Confining the equilibrium size of ¹A₁g in two electrons on six charges 1/4 (regular hexagon)

Two electrons move in the continuum around fixed point charges: X(1), X(2), X(3), X(4), X(5) and X(6) go round a regular hexagon of side R. In atomic units Ĥ = h₁ + h₂ + 1/r₁₂ + C/R, with h = −∇²/2 − (1/4)/r_X(1) − (1/4)/r_X(2) − (1/4)/r_X(3) − (1/4)/r_X(4) − (1/4)/r_X(5) − (1/4)/r_X(6). Here C/R is the centres' exact repulsion, so C is 6·(1/16)/1 + 6·(1/16)/1.732 + 3·(1/16)/2 ≈ 0.685. The point group is D6h, with X(1) at (1.00, 0, 0)R and the others placed by symmetry. E(R) is the lowest level in ¹A₁g (totally symmetric). Where is its minimum, with the shape held fixed?

Bounds are rounded outwards (lower ones down, upper ones up), C is rounded down in the bound for small R, and each chord's constant term comes from its rounded slope. Gaps and the percentage come from the printed numbers, and the gaps are rounded up.

At each size, h is replaced by certified lower bounds on its levels, and 1/r₁₂ by the smaller (Q r₁₂ Q)⁻¹ on a set Q of orbital pairs. That is Bazley's lower bound on E, and it also gives a ρ below the next level. A normalized ψ of K correlated Gaussians gives the upper bound λ, with residual r = (Ĥ − λ)ψ. For a shift c that makes Ĥ + c positive, (Ĥ − E)(Ĥ − ρ)/(Ĥ + c) ≥ 0. This weighted form of Temple's inequality puts E within the gap μ(ρ + c)/(ρ − λ) of λ, for a certified μ ≥ ⟨r|(Ĥ + c)⁻¹|r⟩, rounded up far enough to cover the rounding of λ. An uncertified scan with a small basis locates the well and guides the choice of sizes. At R = 1.82, where ρ = −0.163 and c = 0.964:

K | λ | weighted gap
8 | −0.27309 | 0.000656·0.801/0.11009 ≤ 0.00478
16 | −0.273308 | 9.24×10⁻⁵·0.801/0.110308 ≤ 0.000671
32 | −0.2733383 | 9.51×10⁻⁶·0.801/0.1103383 ≤ 0.0000691
64 | −0.27334140 | 9.41×10⁻⁷·0.801/0.11034140 ≤ 0.00000684

The well's lowest upper bound is U = −0.27334140, at R = 1.82. Other sizes, each with its own c, can do with fewer Gaussians where they lie well above that:

R | Bazley | ρ | K | λ | weighted gap | best lower bound L | seconds
1 | −0.2134 | −0.044 | 8 | −0.20182 | 0.000909·1.381/0.15782 ≤ 0.00796 | −0.20978 | 27
1.55 | −0.2759 | −0.146 | 32 | −0.2695088 | 8.59×10⁻⁶·1.062/0.1235088 ≤ 0.0000739 | −0.2695827 | 58
1.75 | −0.2781 | −0.161 | 64 | −0.27314609 | 8.10×10⁻⁷·0.828/0.11214609 ≤ 0.00000599 | −0.27315208 | 68
1.8 | −0.2780 | −0.162 | 64 | −0.27333047 | 7.62×10⁻⁷·0.818/0.11133047 ≤ 0.00000560 | −0.27333607 | 68
1.82 | −0.2781 | −0.163 | 64 | −0.27334140 | 9.41×10⁻⁷·0.801/0.11034140 ≤ 0.00000684 | −0.27334824 | 71
1.835 | −0.2779 | −0.164 | 64 | −0.27332795 | 7.62×10⁻⁷·0.803/0.10932795 ≤ 0.00000560 | −0.27333355 | 69
1.89 | −0.2773 | −0.166 | 64 | −0.27313106 | 8.05×10⁻⁷·0.772/0.10713106 ≤ 0.00000581 | −0.27313687 | 72
2.15 | −0.2735 | −0.172 | 32 | −0.2698349 | 9.47×10⁻⁶·0.71/0.0978349 ≤ 0.0000688 | −0.2699037 | 36
3.8 | −0.2281 | −0.168 | 8 | −0.22673 | 0.000589·0.402/0.05873 ≤ 0.00404 | −0.2281 | 26
8 | −0.1569 | −0.138 | 8 | −0.15655 | 0.000358·0.267/0.01855 ≤ 0.00516 | −0.1569 | 20
17 | −0.1046 | −0.095 | 8 | −0.10414 | 0.000334·0.287/0.00914 ≤ 0.01049 | −0.1046 | 32

Scaling lengths by R turns R²Ĥ into a kinetic energy plus R times a fixed potential, so R²E is concave and lies above its chords. Between sizes a and b, R²(E − U) is therefore at least its own chord less |U|(R − a)(b − R). Give each size with L > U the reach w = R√((L − U)/|U|), rounded down. By Cauchy–Schwarz, E stays above U between two sizes whose reaches add up to more than the step between them:

R | L − U | w | w + next w, against the step
1 | 0.06356140 | 0.482 | 0.663 > 0.55
1.55 | 0.00375870 | 0.181 | 0.227 > 0.2
1.75 | 0.00018932 | 0.046 | 0.05394 > 0.05
1.8 | 0.00000533 | 0.00794 | —
1.82 | −0.00000684 | no reach | —
1.835 | 0.00000785 | 0.00983 | 0.06143 > 0.055
1.89 | 0.00020453 | 0.0516 | 0.2926 > 0.26
2.15 | 0.00343770 | 0.241 | 1.781 > 1.65
3.8 | 0.04524140 | 1.54 | 6.76 > 4.2
8 | 0.11644140 | 5.22 | 18.52 > 9
17 | 0.16874140 | 13.3 | —

For small R, uniting the centres and dropping the electrons' repulsion (1s², charge 3/2) gives E ≥ −2.25 + 0.6852/R, which is at least 0.03 up to R = 0.3. Its reach there is 0.316, and 0.798 > 0.7 joins it to R = 1. For large R, the lowest level of h is above −0.0906 at R = 17 and never falls on stretching (Lieb and Simon), so from there on E ≥ −0.1812 > U. Over all R, then, E is lowest between R = 1.8 and 1.835 (±0.96%). The chords there, rounded down to R²E ≥ 0.89907703 − 0.99149217R and 0.90689943 − 0.99579019R, keep E above −0.2733517 and −0.2733485, so that minimum is in [−0.2733517, −0.27334140]. Bazley's bounds alone first exceed U at R = 1 and 3.8, going outwards.